⁶³Ga in the p3/2–f5/2–p1/2–g9/2 shell model with pairing and quadrupole forces

⁶³Ga is modelled as three protons and four neutrons outside an inert ⁵⁶Ni core, in the finite basis of the orbits 1p3/2, 0f5/2, 1p1/2 and 0g9/2 at ε = 0, 0.8, 1.1 and 3.5 MeV. They interact only through isovector pairing of time-reversed states, with G = 0.3 MeV (so that a J = 0 pair in one orbit gains (j + ½)G), and the force −0.05 MeV·(r₁r₂/b²)² P₂(cos θ₁₂) between distinct nucleons, for oscillator orbitals of length b. Bound the ground-state energy E, the lowest of 810,367 levels.

Bounds are rounded outwards (lower ones down, upper ones up). Gaps come from the printed numbers, and each set of other percentages is rounded to sum to 100%, counting any unlisted rest.

Some diagonal elements of the interaction V, in MeV:
p3/2–p3/2, J = 0…3: −0.80, −0.04, 0.12, −0.04
p3/2–f5/2, J = 1…4: −0.17, 0.05, 0.10, −0.07 (T = 0) and −0.15, −0.004, 0.15, −0.04 (T = 1)
f5/2–f5/2, J = 0…5: −1.13, −0.15, −0.02, 0.10, 0.12, −0.08
Between J = 0 pairs in p3/2, f5/2, p1/2, g9/2, V ≈ [−0.80, −0.78, −0.71, −0.95; −0.78, −1.13, −0.76, −1.16; −0.71, −0.76, −0.30, −0.67; −0.95, −1.16, −0.67, −1.87].

Average over all determinants of protons (p3/2)³, neutrons (p3/2)⁴. Pair counts times means of the unrounded V, isospin 0 then 1, are 7.5·(−0.0405) + 13.5·(−0.0325) for p3/2–p3/2. With Σε = 0, this centroid gives E ≤ −0.74.

H is the sum over 21 pairs of V + (ε₁ + ε₂)/6, whose lowest eigenvalues, with their (J, T), are at least −3.195 (0⁺, 1), −0.335 (1⁺, 0), −0.281 (1⁺, 0) and −0.186 (2⁺, 0). So E ≥ 21·(−3.195) ≥ −67.10. By Sasaki's bound one pair state holds at most (7 − 1)/2 = 3 pairs, so filling the multiplets gives E ≥ 9·(−3.195) + 9·(−0.335) + 3·(−0.281) ≥ −32.62.

Minimizing ⟨H⟩ over two-body density matrices that obey necessary conditions gives a lower bound. Coupled to good angular momentum, the matrix has 133 entries, with ⟨T²⟩ ≥ 3/4. D, Q and G require ⟨O†O⟩ ≥ 0 for O = aa, a†a† and a†a, and T1 and T2 require ⟨O†O + OO†⟩ ≥ 0 for a†a†a† and a†a†a, in blocks labelled by the rank, parity and isospin of O. Where a row's optimum clearly violates a block not yet imposed, one is named.
conditions | blocks, largest size | E ≥ | gap | violated eigenvalue | time
D | 26, 6 | −67.08 | 1698% | G(1⁺, 0): −1.1 | 30 ms
DQ | 52, 6 | −67.08 | 1698% | G(1⁺, 0): −1.1 | 70 ms
DG | 58, 9 | −8.00 | 97% | T2(1/2⁻, 1/2): −0.098 | 0.1 s
DQG | 84, 9 | −8.00 | 97% | T2(1/2⁻, 1/2): −0.098 | 0.1 s
+T1 | 130, 34 | −8.00 | 97% | T2(1/2⁻, 1/2): −0.098 | 0.9 s
+T2 | 181, 102 | −6.37 | 53% | – | 11 s
From above, Hartree–Fock (0.3 s) gives −0.78 and diagonalization in the better parity sector (405,940 states, 32 s) gives −4.43. So −6.37 ≤ E ≤ −4.43 MeV, with the lower bound from the +T2 row, whose own certificate isn't printed. Gaps to that upper bound are shares of 3.69 MeV, the trial state's gain below the centroid.

In the trial state, the DQG certificate's squares make up its gap of 3.57 MeV (G 61%, D 39%). Of its 32 G blocks, these matter most. Listed, from unrounded values, are the lowest eigenvalue at the DQ optimum, the MeV lost if the block is dropped, its squares' value in the trial state, and the main transitions in its leading square.
block | eigenvalue | loss | value | transitions
(1⁺, 0) | −1.13 | 2.4 | 0.50 | 39% g9/2→g9/2, 32% f5/2→f5/2, 25% p3/2→p3/2
(3⁺, 0) | −1.13 | 0.88 | 0.47 | 37% g9/2→g9/2, 14% f5/2→p3/2, 14% f5/2→p1/2
(2⁺, 0) | −1.11 | 0.47 | 0.21 | 40% f5/2→p3/2, 19% f5/2→p1/2, 16% p1/2→f5/2
(5⁺, 0) | −0.92 | 0.29 | 0.03 | 96% g9/2→g9/2
(1⁺, 1) | −0.23 | 0.28 | 0.51 | 43% f5/2→p3/2, 29% p1/2→p1/2, 15% f5/2→f5/2
(4⁺, 0) | −1.02 | 0.27 | 0.15 | 70% f5/2→p3/2, 29% p3/2→f5/2
(5⁻, 0) | −0.76 | 0.18 | 0.03 | 90% g9/2→p1/2, 9% p1/2→g9/2
(4⁻, 0) | −0.76 | 0.18 | 0.04 | 87% g9/2→p1/2, 9% p1/2→g9/2

The orbits' occupations (uncertified), and the number of pairs in the fullest J = 0 isotriplet, with I the total spin:
optimum | p3/2 | f5/2 | p1/2 | g9/2 | pairs | ⟨I²⟩
DQ | 1.80 | 2.20 | 0.88 | 2.12 | 21.00 | −395.2
DQG | 3.05 | 2.60 | 0.91 | 0.44 | 3.30 | 0.0
+T1 | 3.05 | 2.60 | 0.91 | 0.44 | 3.30 | 0.0
+T2 | 3.56 | 2.38 | 0.64 | 0.42 | 3.08 | 1.1
Hartree–Fock | 6.80 | 0.13 | 0.07 | 0 | 2.13 | 4.9
diagonalization | 3.95 | 2.13 | 0.60 | 0.32 | 2.56 | 3.8

With ⟨H⟩ ≤ −4.42 (just above the upper bound) added, the last rung proves that the lowest state has, on average, 1.13 to 6.11 nucleons in p3/2, 0.27 to 4.85 in f5/2, 0.00 to 2.54 in p1/2 and 0.00 to 1.88 in g9/2. So p3/2 holds at least 0.89 fewer than the 7 of simple filling.